Random isotopes in a harmonic fluorite lattice: the zero-point energy

Atoms of mass 1 on the infinite fluorite lattice (fcc A sites, bonded to B sites in all the tetrahedral holes) have one displacement x each. An A site (1/3 of all) has 8 neighbours, and a B site has 4 neighbours. A bond costs ½K(x_i − x_j)², with K = 1. Independently, with probability 1/2, each A atom has its mass multiplied by 9.
Bound the quantum ground-state energy per atom, e, with ħ = 1.

Bounds and ranges, including those in percent, are rounded outwards (lower ends down, upper ends up). Gaps and other percentages come from the printed bounds.

Let ξ = 1 or 1/9 be the factor on an A atom's inverse mass, so that ξ_k = ⟨ξᵏ⟩ = 5/9, 41/81, 365/729, 3281/6561. With D the force-constant matrix in mass-weighted coordinates, e = ½ tr √D per atom. This is 1.1082384 to 1.1082809 if every ξ = 1, and 0.8075572 to 0.8075809 if every ξ = 1/9. It is jointly concave in the ξ's and, as a trace norm, jointly convex in their square roots. By Jensen's inequality, the uniform crystal with ξ = 5/9 gives e ≤ 0.991900, and that with ξ = 4/9 = ⟨√ξ⟩² gives e ≥ 0.956189. With Φ the force constants, D has the spectrum of D′ = √Φ M⁻¹ √Φ, which is linear in the ξ's. Raising one ξ lowers D′^(−1/2), and with it the slope of e in any other, so e is also concave in the probability. Two pure domains thus give e ≥ 1/2 × 1.1082384 + 1/2 × 0.8075572 ≥ 0.957897.

At most μ₀ = 1 mode per atom can have ω > 0. The moments μ_k = tr Dᵏ per atom are sums over closed walks on the atoms. Staying has the weight 8/m on A and 4/m on B, and stepping along a bond −K/m. Using one A atom j times brings a factor ξ_j:
μ₁ = 8/3 + (8/3)ξ₁ = 112/27
μ₂ = 32/3 + (16/3)ξ₁ + (64/3)ξ₂ = 5936/243
μ₃ = 128/3 + 32ξ₁ + 64ξ₂ + (512/3)ξ₃ = 389920/2187
μ₄ = 512/3 + (512/3)ξ₁ + 384ξ₂ + 32ξ₁² + (2048/3)ξ₃ + (4096/3)ξ₄ ≈ 1494.301

Now 2e sums ω over the modes, and μ_k sums ω²ᵏ. By Hölder's inequality, e ≤ ½√(μ₀μ₁) ≤ 1.0184 and e ≥ ½√(μ₁³/μ₂) ≥ 0.8546. Polynomials that are nonnegative for ω ≥ 0 and have no odd power beyond ω, summed over the modes, do better:
(ω − 1.5)²(ω − 3)²(ω² + 9ω + 24.75) = ω⁶ − 27ω⁴ + 379.6875ω² − 820.125ω + 501.1875 ≥ 0, so 1640.25e ≤ 501.1875μ₀ + 379.6875μ₁ − 27μ₂ + μ₃, or e ≤ 0.9724.
ω(ω − 2)²(ω − 3)²(31ω³ + 310ω² + 1111ω + 1500) = 31ω⁸ − 842ω⁶ + 8623ω⁴ − 50004ω² + 54000ω ≥ 0, so 108000e ≥ 50004μ₁ − 8623μ₂ + 842μ₃ − 31μ₄, or e ≥ 0.9312.

Such polynomials with n double roots need the moments up to μ_2n, and the best roots are Gauss nodes. The moments are exact, from an expansion in the fluctuations of ξ with the listed number of terms.
n | μ_2n/μ_(2n−1) | terms | e ≥ | e ≤ | gap/upper bound | seconds from n − 1 to n
2 | 8.38 | 106 | 0.932 | 0.972 | 4.1% | 0.003
3 | 9.42 | 508 | 0.9442 | 0.9606 | 1.7% | 0.005
4 | 9.73 | 1909 | 0.9532 | 0.9591 | 0.62% | 0.009
5 | 9.87 | 7787 | 0.95583 | 0.95848 | 0.28% | 0.03
6 | 9.98 | 27299 | 0.95706 | 0.95836 | 0.14% | 0.1
8 | 10.2 | 366968 | 0.95759 | 0.95818 | 0.062% | 2
9 | 10.3 | 1411362 | 0.957776 | 0.958130 | 0.037% | 8
The moments haven't caught up with the lower bound from uniform crystals, and 0.957897 ≤ e ≤ 0.958130.

The random mixture lies at most 0.025% above two pure domains. At other probabilities, with n = 8 or the domains for the lower bound:
probability | μ₁ | μ₂ | e ≥ | e ≤ | excess over domains
0.1 | 688/135 | 34.752 | 1.078170 (domains) | 1.078312 | at most 0.014%
0.25 | 128/27 | 7504/243 | 1.033068 (domains) | 1.033291 | at most 0.022%
0.75 | 32/9 | 1456/81 | 0.882727 (domains) | 0.882947 | at most 0.025%
0.9 | 3.2 | 1904/135 | 0.837625 (domains) | 0.837790 | at most 0.020%